Weighted clusters for the mixed-spin (1, 1/2) Heisenberg model on a bond-depleted diamond lattice, J = (1, 1, 1)

Spins 1 (A sites) and 1/2 (B sites) sit on an infinite diamond lattice with 1/8 of its bonds removed. Its 3D cell has eight sites (A1 to A4, B1 to B4), and A4(0,0,−1) is A4 shifted by (0,0,−1) cells. Each cell's 14 bonds form three symmetry classes:
class 1, J₁ = 1: A1–B2, A2–B1, A3–B3, A4–B4 (making dimers)
class 2, J₂ = 1: A1–A3, A2–A4(0,0,−1) (making dimers)
class 3, J₃ = 1: A1–B1, A1–B1(−1,0,0), A2–B2(0,1,0), A2–B2(1,1,0), A3–B4(0,−1,0), A3–B4(−1,−1,0), A4–B3, A4–B3(1,0,0) (making chains)
H = Σ J Sᵢ·Sⱼ counts each bond once, with ħ = 1. Bound the ground-state energy per site, e.

Bounds are rounded outwards (lower ones down, upper ones up). Unless stated otherwise, gaps and percentages come from the printed numbers.

Let c₁, c₂, c₃ be the means of ⟨S·S⟩ over each class. Then e = 0.5 c₁ + 0.25 c₂ + c₃. Adding angular momenta shows c₁ + 2c₃ ≥ −2 on a three-arm star (B1, A1, A2, A1(1,0,0)) and c₁ + c₂ + 2c₃ ≥ −7/2 on a four-arm star (A1, B1, B2, B1(−1,0,0), A3). Multiplying by 0.25 and 0.25 and summing gives e ≥ −1.3750.

Any state bounds e from above. These repeat a unit along the given cell vectors, perhaps with commuting or disjoint gates on top, so that interval arithmetic can evaluate them on the infinite lattice.
optimized unit | repeated by | e ≤
eight unentangled spins | (1,0,0) (0,1,0) (0,0,1) | −1 + 10⁻⁶
eight spins with 14 commuting gates exp(−iθSᶻSᶻ), one a bond, in local axes | (1,0,0) (0,1,0) (0,0,1) | −1.2028
two 12-site clusters | (2,1,0) (1,0,1) (1,−1,0) | −1.1581
two 12-site clusters joined by four 3-site and six 2-site gates | (2,1,0) (1,0,1) (1,−1,0) | −1.2218

For Anderson's cluster bound, spread one cell's total couplings, 4 for c₁, 2 for c₂ and 8 for c₃, over the matching terms in a cluster, to make an operator W. Averaged over its symmetry copies, ⟨W⟩ = 8e in the ground state, so e ≥ λ/8 for its lowest eigenvalue λ. The weights can be tuned, and other terms added with weights that cancel over equivalent places, since neither changes that average. These are six of 46 clusters tried with tuned weights, each the best trade-off of bound and simplicity in its size range, except IV, picked as a weaker contrast:
I, A1 with its four neighbours: A1, A3, B2, B1, B1(−1,0,0)
II, a class-3 bond with four of its five neighbours: A1, B1, A1(1,0,0), A2, A3, B2
III, a class-3 bond with its five neighbours and one further site: A1, B1, A1(1,0,0), A2, A3, B1(−1,0,0), B2, A2(0,−1,0)
IV, a class-2 bond with four of its six neighbours and four further sites: A1, A3, B1, B1(−1,0,0), B4(0,−1,0), B4(−1,−1,0), A2, A2(−1,0,0), A4(0,−1,0), A4(−1,−1,0)
V, a class-1 bond with its five neighbours and four further sites: A1, B2, A3, A2(0,−1,0), A2(−1,−1,0), B1, B1(−1,0,0), B1(0,−1,0), B1(−1,−1,0), B4(0,−1,0), B4(−1,−1,0)
VI, a class-1 bond with its five neighbours and five further sites: A1, B2, A3, B3, A2(0,−1,0), A2(−1,−1,0), B1, B1(−1,0,0), B1(0,−1,0), B1(−1,−1,0), B4(0,−1,0), B4(−1,−1,0)

The table has certified lower bounds on e, with the number of free weights in brackets. The gap is from a row's best bound to the best trial state's energy, relative to that energy's magnitude, 1.2218.
cluster | sites | bonds by class | equal weights | tuned weights | added pair terms | added four-site terms | gap | seconds
I | 5 | 1+1+2 | −1.4355 | none free | none free | none free | 17% | <0.1
II | 6 | 2+1+2 | −1.4093 | −1.3843 (2) | −1.3764 (4) | −1.3764 (5) | 13% | 0.1
III | 8 | 2+1+4 | −1.4052 | −1.3525 (4) | −1.3339 (13) | −1.3338 (25) | 9.2% | 0.9
IV | 10 | 4+1+4 | −1.4096 | none free | none free | none free | 15% | 0.2
V | 11 | 3+1+6 | −1.4781 | −1.3431 (3) | −1.3327 (7) | −1.3327 (15) | 9.1% | 4
VI | 12 | 4+1+6 | −1.4332 | −1.3290 (4) | −1.3239 (11) | not run | 8.4% | 5
On VI, tuned weights close 49% of the gap from −1.4332 and added pair terms 2.4%. The 8 sites of III beat the 10 of IV by 0.0758.

Number the sites of VI from 1 to 12. Each row's terms share its weight evenly.
for | terms | equal weight | mean in a ground state of that W | tuned weight
c₁ | 1–2 | 1 | −0.339 | 3.3
c₁ | 3–4 | 1 | −0.635 | 0.7
c₁ | 5–9, 6–10 | 2 | −0.975 | 0
c₂ | 1–3 | 2 | −1.328 | 2
c₃ | 1–7, 1–8 | 8/3 | −0.785 | 1.9
c₃ | 2–5, 2–6 | 8/3 | −0.686 | 4.5
c₃ | 3–11, 3–12 | 8/3 | −0.736 | 1.6
Equal weights let c₁ be −0.975 on 5–9 but −0.339 on the equivalent 1–2. Tuning gives these two terms the weights 0 and 3.3, and both means become −0.635 in a mixture of the tuned W's lowest states. For total Sᶻ = 1, 2, 3, 4, 5, W's lowest levels are −10.6319, −10.6319, −10.6319, −10.0845, −9.0987, and no other sector goes below the least of them. With these rounded weights, interval Cholesky factorization proves W ≥ −10.6320, so e ≥ −1.3290.

That optimum still tells apart operators that the lattice makes equivalent. Added terms equalize the sets (a), (b) and (c) in turn, each the best of up to four tried, using five of the seven further free weights.
set | added terms | mean just before its turn | weight
(a) | S·S on 2–7, 2–8 | 0.235 | 1.9
(a) | S·S on 2–9, 2–10 | 0.221 | −1.9
(a) | S·S on 4–11, 4–12 | 0.250 | 0
(b) | S·S on 2–11, 2–12 | −0.197 | 0.5
(b) | S·S on 4–7, 4–8 | −0.288 | −0.5
(c) | S·S on 7–8 | 0.250 | 0.5
(c) | S·S on 9–10 | 0.248 | −1.3
(c) | S·S on 11–12 | 0.250 | 0.8
The seven earlier weights are now 3.5, 0.8, −0.3, 2, 2, 4.5, 1.5. With this rounding, W ≥ −10.5929, so e ≥ −1.3242, a gain of 0.0048. With unrounded weights, the three steps bring 62%, 32% and 6% of the gain. The table's −1.3239 comes from a separate certificate, with all eleven free weights tuned to seven decimals.

The best lower bound is the table's entry for VI with added pair terms, whose certificate isn't printed. So −1.3239 ≤ e ≤ −1.2218, which is 0.2218 to 0.3239 below the unentangled state's −1. Quantum Monte Carlo on 1536 sites at temperature 1/20 gives an uncertified −1.2379 ± 0.0002, 84% of the way from the lower bound to the upper.
uncertified mean | optimum of cluster VI | best trial state | difference × coefficient in e
c₁ | −0.6303 | −0.5589 | 0.0357
c₂ | −1.4088 | −1.3369 | 0.0180
c₃ | −0.6565 | −0.6081 | 0.0484
The last column adds up to 0.1021, which is cluster VI's gap.

Retuning cluster V, without added terms, at other values of J₃ gives these bounds, beside its uncertified means:
J₃ | e ≥ | c₁ | c₂ | c₃
0.25 | −0.9283 | −0.89 | −1.52 | −0.40
0.5 | −1.0461 | −0.81 | −1.52 | −0.53
0.75 | −1.1876 | −0.73 | −1.49 | −0.60
1.25 | −1.5075 | −0.61 | −1.44 | −0.67
1.5 | −1.6782 | −0.57 | −1.43 | −0.69
2 | −2.0313 | −0.49 | −1.40 | −0.72
Used as a trial state at another J₃, the original ground state has energy e + (c₃)(J₃ − 1), which can't be below that row's bound. Since e ≤ −1.2218, J₃ = 2 gives c₃ ≥ (−2.0313 + 1.2218)/1 ≥ −0.810 and J₃ = 0.25 gives c₃ ≤ (−0.9283 + 1.2218)/(−0.75) ≤ −0.391.